Casimir inequalities for a spin-½ Heisenberg strip with five sites, two triangles and one pentagon per cell

Each cell n ∈ ℤ has spins aₙ, bₙ, cₙ, dₙ and fₙ of length ½ (ħ = 1), and

H = Σₙ [aₙ·bₙ + cₙ·dₙ + 2 (aₙ·cₙ + bₙ·dₙ + dₙ·aₙ₊₁) + bₙ·cₙ + cₙ·fₙ + fₙ·bₙ₊₁].

Bound the ground-state energy per cell, e, in exact rationals by adding angular momenta.

Bounds and percentage ranges are rounded outwards (lower ends down, upper ends up), but a fraction's decimal after ≈ is rounded to the nearest. The gap and percentages come from the printed bounds.

Averaged over n, let x = ⟨aₙ·bₙ + cₙ·dₙ⟩/2, y = ⟨aₙ·cₙ + bₙ·dₙ⟩/2, z = ⟨bₙ·cₙ⟩, u = ⟨cₙ·fₙ + fₙ·bₙ₊₁⟩/2 and v = ⟨dₙ·aₙ₊₁⟩, so that e = 2x + 4y + z + 2u + 2v. A block here is two groups of spins, with one coupling inside each and one between them. The pairs in a group of total length A add up to [A(A + 1) − Σs(s + 1)]/2, and groups of lengths A ≥ B have a scalar product in [−B(A + 1), AB]. A block's lowest level, averaged over its images under the lattice's symmetries, is a linear inequality on the means, and a linear program combines these.

Single bonds give x ≥ −3/4, y ≥ −3/4, z ≥ −3/4, u ≥ −3/4 and v ≥ −3/4, so e ≥ −3/2 − 3 − 3/4 − 3/2 − 3/2 = −33/4 = −8.25.

Blocks of three spins:
- (a₁ + b₁ + c₁)² ≥ 3/4 (spin ½ or more) puts its three pairs' sum at or above (3/4 − 3×3/4)/2, so x + y + z ≥ −3/4 (the last optimum had −9/4).
- c₁·(d₁ + f₁) ≥ −½×(1 + 1), so x + u ≥ −1 (was −3/2).
- c₁·(a₁ + f₁) ≥ −½×(1 + 1), so y + u ≥ −1 (was −3/2).
- d₁·(b₁ + a₂) ≥ −½×(1 + 1), so y + v ≥ −1 (was −3/2).
Then e = (x + y + z) + (x + u) + (y + u) + 2(y + v) ≥ −3/4 − 1 − 1 − 2 = −19/4 = −4.75. An optimal point is x = −1/2, y = −1/2, z = 1/4, u = −1/2, v = −1/2.

Blocks of up to four spins:
- c₁·(a₁ + d₁ + f₁) ≥ −½×(3/2 + 1), so x + y + u ≥ −5/4 (was −3/2).
- f₁·(c₁ + b₂) ≥ −½×(1 + 1), so u ≥ −1/2.
Then e = (x + y + z) + (x + y + u) + 2(y + v) + u ≥ −3/4 − 5/4 − 2 − 1/2 = −9/2 = −4.5. An optimal point is x = −1/4, y = −1/2, z = 0, u = −1/2, v = −1/2. Such blocks of five or six gain nothing in x, y, z, u and v alone.

Bring in the uncoupled p = ⟨cₙ·aₙ₊₁ + dₙ·bₙ₊₁⟩/2 and q = ⟨bₙ·aₙ₊₁ + dₙ·cₙ₊₁⟩/2, which must cancel in the end:
- With b₁ + c₁ + a₂ of length ½ or 3/2, 3 d₁·(b₁ + c₁ + a₂) + b₁·c₁ + b₁·a₂ + c₁·a₂ is at least −9/4 − 3/4 = −3 or −15/4 + 3/4 = −3, so 3x + 3y + z + 3v + p + q ≥ −3.
- With b₁ + c₁ of length 0 or 1, −2 a₂·(b₁ + c₁) + b₁·c₁ is at least 0 − 3/4 = −3/4 or −1 + 1/4 = −3/4, so z − 2p − 2q ≥ −3/4.
Then e = (2/3)(3x + 3y + z + 3v + p + q) + 2(y + u) + (1/3)(z − 2p − 2q) ≥ −2 − 2 − 1/4 = −17/4 = −4.25. An optimal point is x = 0, y = −1/2, z = −1/4, u = −1/2, v = −1/2, p = 0, q = 1/4.

All two-group blocks of up to six among seven consecutive spins (ordered a₁, b₁, c₁, d₁, f₁, a₂, …), with 18 unknowns, give e ≥ −1205/286 ≈ −4.2133 from 13 inequalities, a separate certificate that is not printed. The uncoupled p and q were picked with hindsight, by trying subsets of the means in this program's certificate.

From above, take products of blocks in which two groups at full length are coupled to their least total spin. The projection theorem gives the moments, and a bond between blocks has their product. Periods of 1 and 2 cells were searched.
- Single spins, repeated every two cells: point a₁, d₁, b₂, c₂, f₂ up and b₁, c₁, f₁, a₂, d₂ down. Then x = −1/4, y = −1/4, z = 1/4, u = (2×1/4 − 2×1/4)/4 = 0 and v = −1/4, so e ≤ −7/4 = −1.75.
- Pairs, repeated every cell: couple a₁ with c₁ to a singlet, so that ⟨a₁·c₁⟩ = −3/4; likewise b₁ with d₁; point f₁ up. Then x = 0, y = −3/4, z = 0, u = 0 and v = 0, so e ≤ −3.
- Up to five spins, repeated every two cells: couple a₁ with c₁ to a singlet, so that ⟨a₁·c₁⟩ = −3/4; likewise b₁ with d₁; couple f₁ + d₂ (spin 1) with b₂ to total spin ½, pointing up, so that, for example, ⟨f₁·b₂⟩ = −1/2, ⟨fᶻ₁⟩ = 1/3 and ⟨bᶻ₂⟩ = −1/6; likewise a₂ + f₂ with c₂, pointing up. Then x = (2×0 − 2×1/18)/4 = −1/36, y = (−2×3/4 − 2×1/2)/4 = −5/8, z = (0 + 1/36)/2 = 1/72, u = (2×0 − 2×1/2)/4 = −1/4 and v = 0, so e ≤ −73/24 ≈ −3.0417.

Numerically, weighted clusters of 13 spins certify e ≥ −3.778 (0.9 s for the best cluster tried), and a matrix-product state of bond dimension 32 certifies e ≤ −3.664 (1 s). The gap between the rational bounds −1205/286 (from all two-group blocks) and −73/24 is 1.17, about 32% of |e| ≈ 3.664. By the numerical bounds, the rational lower bound's own error is 37 to 47% of that gap.

The matrix-product state has x = −0.0890, y = −0.5330, z = 0.0458, u = −0.3457, v = −0.3547, p = 0.0249 and q = 0.1840 (uncertified). Its excess over −17/4 is the sum of each inequality's slack times its multiplier:

inequality | slack | multiplier | product
3x + 3y + z + 3v + p + q ≥ −3 | 0.3246 | 2/3 | 0.2164
y + u ≥ −1 | 0.1213 | 2 | 0.2426
z − 2p − 2q ≥ −3/4 | 0.3780 | 1/3 | 0.1260

These products, from the rounded means, add up to 0.5850.

With coupling J on the y and v bonds, e = 2x + 2Jy + z + 2u + Jv. Keep to coupled pairs. Other blocks then matter too:
- d₁·(c₁ + a₂) ≥ −½×(1 + 1), so x + v ≥ −1.
- c₁·(b₁ + d₁ + f₁) ≥ −½×(3/2 + 1), so x + z + u ≥ −5/4.
- d₁·(b₁ + c₁ + a₂) ≥ −½×(3/2 + 1), so x + y + v ≥ −5/4.

J | optimal x, y, z, u, v | e ≥
0 to 1/2 | −1/2, 0, −1/4, −1/2, −1/2 | −9/4 − (1/2)J
1/2 to 1 | −1/2, −1/4, 0, −1/2, −1/2 | −2 − J
1 to 3 | −1/4, −1/2, 0, −1/2, −1/2 | −3/2 − (3/2)J
3 to 4 | −1/4, −3/4, 1/4, −1/4, −1/4 | −3/4 − (7/4)J